A static Holstein distortion of the spinless t–V model on a chain with triangles, hexagons and eight sites per cell at n = 1/2

Spinless fermions move on an infinite one-dimensional lattice with sites A, B, C, D, E, F, G and L in each cell. Each cell's bonds, with the far end's cell offset in brackets, are of four types:
  α: A–B, A–C, E–F, E–G
  β: B–D, C–L, F–L, G–D(1)
  γ: B–G, F–C(1)
  δ: C–F, G–B(1)
Coordination numbers are 2 for A, D, E and L, and 4 for B, C, F and G.

  H = Σ_bonds [−t T_ij + V q_i q_j],

with T_ij = c†_i c_j + h.c. and q_i = n_i − ½. Here t = 1 and V = −1. There are n = 1/2 fermions per site, or 4 per cell, and e is the ground-state energy per site. A static distortion adds u n_i to H on D, and subtracts it on L, at an elastic cost Ku² per site, with |u| ≤ 4. For which K does the minimum of Φ = e(u) + Ku² provably lie at u ≠ 0, and where?

Bounds on e, Φ and |u| are rounded outwards (lower ones down, upper ones up), and the limits on K down. Gaps come from the printed numbers.

Lower bounds come from Anderson's argument. In a symmetry-averaged state equivalent terms have equal means, so one cell of H − μ Σ q_i has the same mean as any cluster operator h with the same total coefficient for each type of term. That mean is at least the lowest level of h over all particle numbers, or the sum of these if several clusters share h. The equivalent sites are A ~ E, B ~ C ~ F ~ G and D ~ L. At u ≠ 0 only the symmetries that keep the distortion count, so some types split. The coefficients are optimized on the sites B0 E0 F0 G0 B1 D1 (I) and C0 E0 F0 G0 L0 C1 (II), and then on B0 C0 E0 F0 G0 L0 A1 B1 C1 D1 F1 G1 L1, there with T_ij and q_i q_j allowed on further pairs, in 2 s a point. Sites are named by position, so B1 is site B of cell 1. Upper bounds are from matrix-product states of bond dimension up to 56. The gap between the two is given relative to the energy 0.6599 that the undistorted trial state gains over uncorrelated sites, filled at random. At u = 0 these have energy 0.

At u = 0, with sites numbered from 1 as listed, the coefficients on six sites, at μ = 0.1, round to
  h on I = −0.26 T_23 − 1.78 T_24 − 1.64 T_46 − 0.4 T_56 − 1.02 T_14 − 1.02 T_45 − 0.53 q_2 q_3 − 1.52 q_2 q_4 − 1.35 q_4 q_6 − 0.69 q_5 q_6 − 1.02 q_1 q_4 − 1.02 q_4 q_5 − 0.1 q_2 + 0.01 q_3 − 0.06 q_4 − 0.16 q_5 − 0.1 q_6.
  h on II = −1.71 T_23 − 0.25 T_24 − 0.38 T_15 − 1.58 T_35 − 0.98 T_36 − 0.98 T_13 − 1.45 q_2 q_3 − 0.5 q_2 q_4 − 0.66 q_1 q_5 − 1.3 q_3 q_5 − 0.98 q_3 q_6 − 0.98 q_1 q_3 − 0.1 q_2 − 0.15 q_1 − 0.05 q_3 + 0.01 q_4 − 0.1 q_5.
With 0, 1, 2, … fermions the lowest levels are about −1.33, −2.773, −2.814, −2.818, −2.818, −2.821, −1.74 on I; −1.27, −2.664, −2.706, −2.708, −2.710, −2.712, −1.66 on II. The proved minima give e ≥ [−2.8213 − 2.7120]/8 ≥ −0.6917. A separate certificate, not shown, has less rounded coefficients, and its own minima over all particle numbers give −0.6907.

At u = 2, the coefficients on six sites, at μ = 0.01, round to
  h on I = −1.62 T_24 − 0.29 T_23 − 1.31 T_46 − 0.69 T_56 − T_14 − T_45 − 1.47 q_2 q_4 − 0.61 q_2 q_3 − 1.09 q_4 q_6 − 0.91 q_5 q_6 − q_1 q_4 − q_4 q_5 + 1.99 q_6 − 0.11 q_2 − 0.09 q_1 + 0.34 q_4 − 0.34 q_5 − 0.02 q_3.
  h on II = −0.38 T_24 − 1.71 T_23 − T_13 − 0.84 T_15 − 1.16 T_35 − T_36 − 0.53 q_2 q_4 − 1.39 q_2 q_3 − q_1 q_3 − 0.65 q_1 q_5 − 1.35 q_3 q_5 − q_3 q_6 − 2.01 q_5 + 0.09 q_2 + 0.07 q_4 + 0.09 q_1 − 0.15 q_3 + 0.06 q_6.
The levels are about −2.41, −3.384, −3.416, −3.415, −3.409, −2.37, −0.64 on I; −0.56, −2.61, −3.33, −3.381, −3.383, −3.26, −2.41 on II. The proved minima give e ≥ [−3.4164 − 3.3832]/8 ≥ −0.8500. A separate certificate with less rounded coefficients gives −0.8498.

The table's other lower bounds, including all those on 13 sites, come from separate certificates that are not shown. Unless stated otherwise, what follows uses the better lower bound in each row.
u | lower bound, 6 sites | lower bound, 13 sites | upper bound | gap
0 | −0.6907 | −0.6663 | −0.6599 | 0.97%
0.25 | −0.6971 | −0.6731 | – | –
0.5 | −0.7111 | −0.6858 | −0.6776 | 1.2%
1 | −0.7500 | −0.7247 | −0.7156 | 1.4%
1.5 | −0.7975 | −0.7727 | −0.7622 | 1.6%
2 | −0.8498 | −0.8252 | −0.8135 | 1.8%
2.5 | −0.9051 | −0.8805 | −0.8679 | 1.9%
3 | −0.9622 | −0.9374 | −0.9242 | 2.0%
4 | −1.0798 | −1.0545 | – | –

The lattice distorts if some trial state has Φ below the lower bound at u = 0:
  u = 0.5: (−0.6663 + 0.6776)/0.5² proves it for K < 0.045
  u = 1: (−0.6663 + 0.7156)/1² proves it for K < 0.049
  u = 1.5: (−0.6663 + 0.7622)/1.5² proves it for K < 0.042
  u = 2: (−0.6663 + 0.8135)/2² proves it for K < 0.036
  u = 2.5: (−0.6663 + 0.8679)/2.5² proves it for K < 0.032
  u = 3: (−0.6663 + 0.9242)/3² proves it for K < 0.028
So u ≠ 0 for every K < 0.049. The bound from six sites would reach K < 0.031. If the trial energy at u = 0 were exact, the limit would be 0.070.

A symmetry reverses u, and e is concave in u since H is linear in it. So between grid points e lies above the chords of the lower bounds. At K = 0.039 the best trial state has Φ ≤ −0.7156 + 0.039 × 1² ≤ −0.6766.
range of u | slope of the chord | Φ is at least | verdict
0 to 0.25 | −0.0272 | −0.6707 | excluded
0.25 to 0.5 | −0.0508 | −0.6761 | excluded
0.5 to 1 | −0.0778 | −0.6858 | possible
1 to 1.5 | −0.096 | −0.6878 | possible
1.5 to 2 | −0.105 | −0.6850 | possible
2 to 2.5 | −0.1106 | −0.6692 | excluded
2.5 to 3 | −0.1138 | −0.6368 | excluded
3 to 4 | −0.1171 | −0.5864 | excluded
Solving for the crossings, and rounding outwards, leaves 0.51 ≤ |u| ≤ 1.84.

At K = 0.027, u = 2 gives Φ ≤ −0.7055, which leaves 1.21 ≤ |u| ≤ 2.73. At K = 0.08, u = 0 gives Φ ≤ −0.6599, which leaves |u| ≤ 0.76. At K = 0.2, u = 0 gives Φ ≤ −0.6599, which leaves |u| ≤ 0.27.